Borromean windows of AAAAB and its parts, in two-Yukawa wells

Particles move in the three-dimensional continuum at zero total momentum, with H = Σkᵢpᵢ² + gΣxᵢⱼ v(rᵢⱼ), p = −i∇ and v(r) = 2.5 exp(−2r)/r − exp(−r)/r. Here k = ħ²/2m is 1 for A and 1/4 for B, and x is 0 for AA and 1 for AB. Like particles are bosons. For AAB, AAAB and AAAAB, numbered as written, bound the critical g above which H has negative spectrum. Which can be bound while none of their parts is?

Bounds are rounded outwards (lower ones down, upper ones up). The table's ratios come from the printed bounds, and are also rounded outwards.

Counting nodes at zero energy shows that p² + gv first binds at g₀ ∈ [7.5426, 7.5427]. So a pair binds at g₀(kᵢ + kⱼ)/x, which is in [9.428, 9.429] for AB.
If the kinetic energy T is at least Σaᵢⱼpᵢⱼ², with each pᵢⱼ conjugate to rᵢⱼ, then H ≥ 0 for g ≤ g₀ min(a/x). The naive shares (kᵢ + kⱼ)/(number of bodies − 1) drop each pair's overall motion, and Hall and Post's (kᵢ + kⱼ)(mᵢ + mⱼ)/Σm do not. Better still, take a simplex with squared edges Dᵢⱼ, put (Dⱼₗ − Dᵢₗ)/2Dᵢⱼ of each spectator's pₗ into pᵢⱼ, match T whenever pᵢ = −pⱼ and the rest vanish, and tune D until a is nearly proportional to x. Shares and their equations are exact rationals, used unrounded, and decimals of a/x are rounded down. In the other direction, a trial state has negative energy above g = ⟨T⟩/⟨−Σxv⟩.

AAB. For AB, the naive a/x = 5/8 gives 4.714, and Hall and Post's 25/24 gives 7.856. Edges D₁₂ = 61 and D₁₃ = 34 give p₁₂ = (p₁ − p₂)/2 and p₁₃ = (p₁ − p₃)/2 − (27/68)p₂. Matching needs
a₁₂ + (3721/2312) a₁₃ = 2
(1/4) a₁₂ + (4673/4624) a₁₃ = 5/4
so T = (29/1875) p₁₂² + (2312/1875) (p₁₃² + p₂₃²). Now a/x ≥ 1.233, and nothing binds up to 9.300.

AAAB. For AB, the naive a/x = 5/12 gives 3.142, and Hall and Post's 25/28 gives 6.734. Edges D₁₂ = 65 and D₁₄ = 36 give p₁₂ = (p₁ − p₂)/2 and p₁₄ = (p₁ − p₄)/2 − (29/72)(p₂ + p₃). Matching needs
(3/2) a₁₂ + 1.6300 a₁₄ ≈ 2
(1/2) a₁₂ + 1.0189 a₁₄ ≈ 1.25
so T ≈ 0.0004056 (p₁₂² + p₁₃² + p₂₃²) + 1.227 (p₁₄² + p₂₄² + p₃₄²). Now a/x ≥ 1.226, and nothing binds up to 9.247.

AAAAB. For AB, the naive a/x = 5/16 gives 2.357, and Hall and Post's 25/32 gives 5.892. Edges D₁₂ = 67 and D₁₅ = 37 give p₁₂ = (p₁ − p₂)/2 and p₁₅ = (p₁ − p₅)/2 − (15/37)(p₂ + p₃ + p₄). Matching needs
2 a₁₂ + 1.6395 a₁₅ ≈ 2
(3/4) a₁₂ + 1.0268 a₁₅ ≈ 1.25
so T ≈ 0.005208 (p₁₂² + p₁₃² + p₁₄² + p₂₃² + p₂₄² + p₃₄²) + 1.214 (p₁₅² + p₂₅² + p₃₅² + p₄₅²). Now a/x ≥ 1.213, and nothing binds up to 9.149.

Sums of correlated Gaussians (their number and time in brackets) give upper bounds. A cluster also has negative spectrum once any part of it does, which gives the better upper bound 9.429 for AAB (from AB), 9.429 for AAAB (from AB) and 9.429 for AAAAB (from AB). The last column is the critical g relative to the g at which one of the cluster's pairs first binds, so it is at most 1.
cluster | critical g ≥ | ≤, small basis | ≤, large basis | ratio
AAB | 9.300 | 9.494 (8, 0.2 s) | 9.445 (32, 1.2 s) | [0.986, 1.000]
AAAB | 9.247 | 9.650 (6, 0.2 s) | 9.459 (28, 3.9 s) | [0.980, 1.000]
AAAAB | 9.149 | 9.647 (6, 2.2 s) | 9.470 (28, 36 s) | [0.970, 1.000]
For AAB no window below the pair's 9.428 is proved. For AAAB no window below the pair's 9.428 is proved. For AAAAB no window below the pair's 9.428 is proved.